Weighted Anderson clusters for the spin-1 Heisenberg period-three chain

Each cell n ∈ ℤ has spins aₙ, bₙ and cₙ of length 1 (ħ = 1), and

H = Σₙ [aₙ·bₙ + 0.5 bₙ·cₙ + 0.25 cₙ·aₙ₊₁].

Bound the ground-state energy per cell, e, by sharing each coupling among its copies in a finite cluster, equally and then optimally.

Gaps and percentage ranges come from the printed, rounded bounds, and the ranges are rounded outwards (lower ends down, upper ends up).

If the translates of K add up to H, then e is at least K's lowest level. All bounds are verified and rounded outwards. On the consecutive sites c₁, a₂, b₂, c₂ (written c₁…c₂), equal shares give

K = a₂·b₂ + (1/2) b₂·c₂ + (1/4) c₁·a₂.

For total spin 0, with c₁ + a₂ of length 0, 1 or 2, the matrix is [[−3/2, 2√3/3, 0], [2√3/3, −5/4, √15/6], [0, √15/6, −3/4]]. The sectors of K begin at −2.64002 for total spin 0 (3 multiplets), −2.526 for 1 (6), −2.222 for 2 (6), −0.718 for 3 (3) and 1.75 for 4 (1). The lowest is a root of 32λ³ + 112λ² + 70λ − 7. So e ≥ −2.641.

On c₁…a₃, equal shares give

K = a₂·b₂ + (1/2) b₂·c₂ + (1/8) (c₁·a₂ + c₂·a₃).

The lowest sectors of K begin at −2.535 for total spin 0 (6 multiplets), −2.617 for 1 (15), −2.433 for 2 (15) and −2.154 for 3 (10). So e ≥ −2.617.

The lowest multiplet has ⟨c₁·a₂⟩ = −0.96 and ⟨c₂·a₃⟩ = −1.52. To first order, moving part of a positive coupling to a copy with a higher mean raises the level. Optimizing and rounding gives

K = a₂·b₂ + 0.5 b₂·c₂ + 0.2 c₁·a₂ + 0.05 c₂·a₃.

The lowest sectors of K begin at −2.527 for total spin 0, −2.60105 for 1, −2.460 for 2 and −2.190 for 3. So e ≥ −2.602. This cluster's −2.600 in the table below uses the shares before rounding.

Matrix-product states of bond dimension χ give e ≤ −2.424 (χ = 2), −2.518 (χ = 4), −2.551 (χ = 8), −2.5523 (χ = 16) and −2.5526 (χ = 32 to 48). For 8 of the 16 clusters tried, picked by their results, the table has the lower bound with equal shares, that level's total spin, and the bound with optimized shares. A gap is the distance to −2.5526 as a fraction of |e| ≈ 2.5526.

cluster | spins | states | equal shares | total spin | gap | optimized | gap | time
c₁…c₂ | 4 | 81 | −2.641 | 0 | 3.5% | −2.641 | 3.5% | 0.01 s
c₁…a₃ | 5 | 243 | −2.617 | 1 | 2.5% | −2.600 | 1.9% | 0.02 s
a₁…c₂ | 6 | 729 | −2.632 | 0 | 3.1% | −2.600 | 1.9% | 0.05 s
a₁…a₃ | 7 | 2187 | −2.621 | 1 | 2.7% | −2.581 | 1.1% | 0.1 s
b₁…b₃ | 7 | 2187 | −2.746 | 1 | 7.6% | −2.585 | 1.3% | 0.07 s
c₁…c₃ | 7 | 2187 | −2.572 | 1 | 0.76% | −2.568 | 0.60% | 0.05 s
c₁…a₄ | 8 | 6561 | −2.609 | 0 | 2.2% | −2.568 | 0.60% | 0.2 s
a₁…c₃ | 9 | 19683 | −2.577 | 1 | 0.96% | −2.5620 | 0.37% | 0.5 s

So −2.5620 ≤ e ≤ −2.5526. The lower bound comes from the row a₁…c₃, by a separate certificate that is not printed. The cluster b₁…b₃, which cuts a₁·b₁ on the left and b₃·c₃ on the right, leaves an optimized gap of 0.0324, which is 2.1 times the 0.0154 of c₁…c₃, which cuts b₁·c₁ on the left and c₃·a₄ on the right. On c₁…c₃ optimizing gains 0.004. With the rest kept equal, reweighting aₙ·bₙ alone recovers 0.1% of the unrounded gain; bₙ·cₙ alone, 7%; cₙ·aₙ₊₁ alone, 32% (separate gains need not add up).

On a₁…c₃, the rounded shares below, listed from left to right, prove e ≥ −2.5622. This cluster's −2.5620 in the table above uses the shares before rounding. At the optimum, some state of the lowest level gives all copies of a term one mean. The means are uncertified.

term | copies' means at equal shares | new shares | common mean at the optimum | trial state
aₙ·bₙ | −1.79, −1.62, −1.60 | 0.11, 0.54, 0.35 | −1.663 | −1.662
bₙ·cₙ | −1.04, −1.25, −1.34 | 0.09, 0.27, 0.14 | −1.241 | −1.237
cₙ·aₙ₊₁ | −1.21, −1.20 | 0.12, 0.13 | −1.115 | −1.089

The classical energy is −1.75, so fluctuations deepen it by 45.8 to 46.4%. Linear spin-wave theory gives −2.4860, above [−2.5620, −2.5526].

With coupling J on cₙ·aₙ₊₁, the cluster c₁…a₃ has these rounded best shares. The upper bounds use χ ≤ 16.

J | equal-share bound | shares of cₙ·aₙ₊₁ | e ≥ | e ≤
0.125 | −2.466 | 0.1, 0.025 | −2.456 | −2.425
0.375 | −2.776 | 0.25, 0.125 | −2.756 | −2.695
0.5 | −2.941 | 0.35, 0.15 | −2.916 | −2.850
0.75 | −3.289 | 0.5, 0.25 | −3.259 | −3.182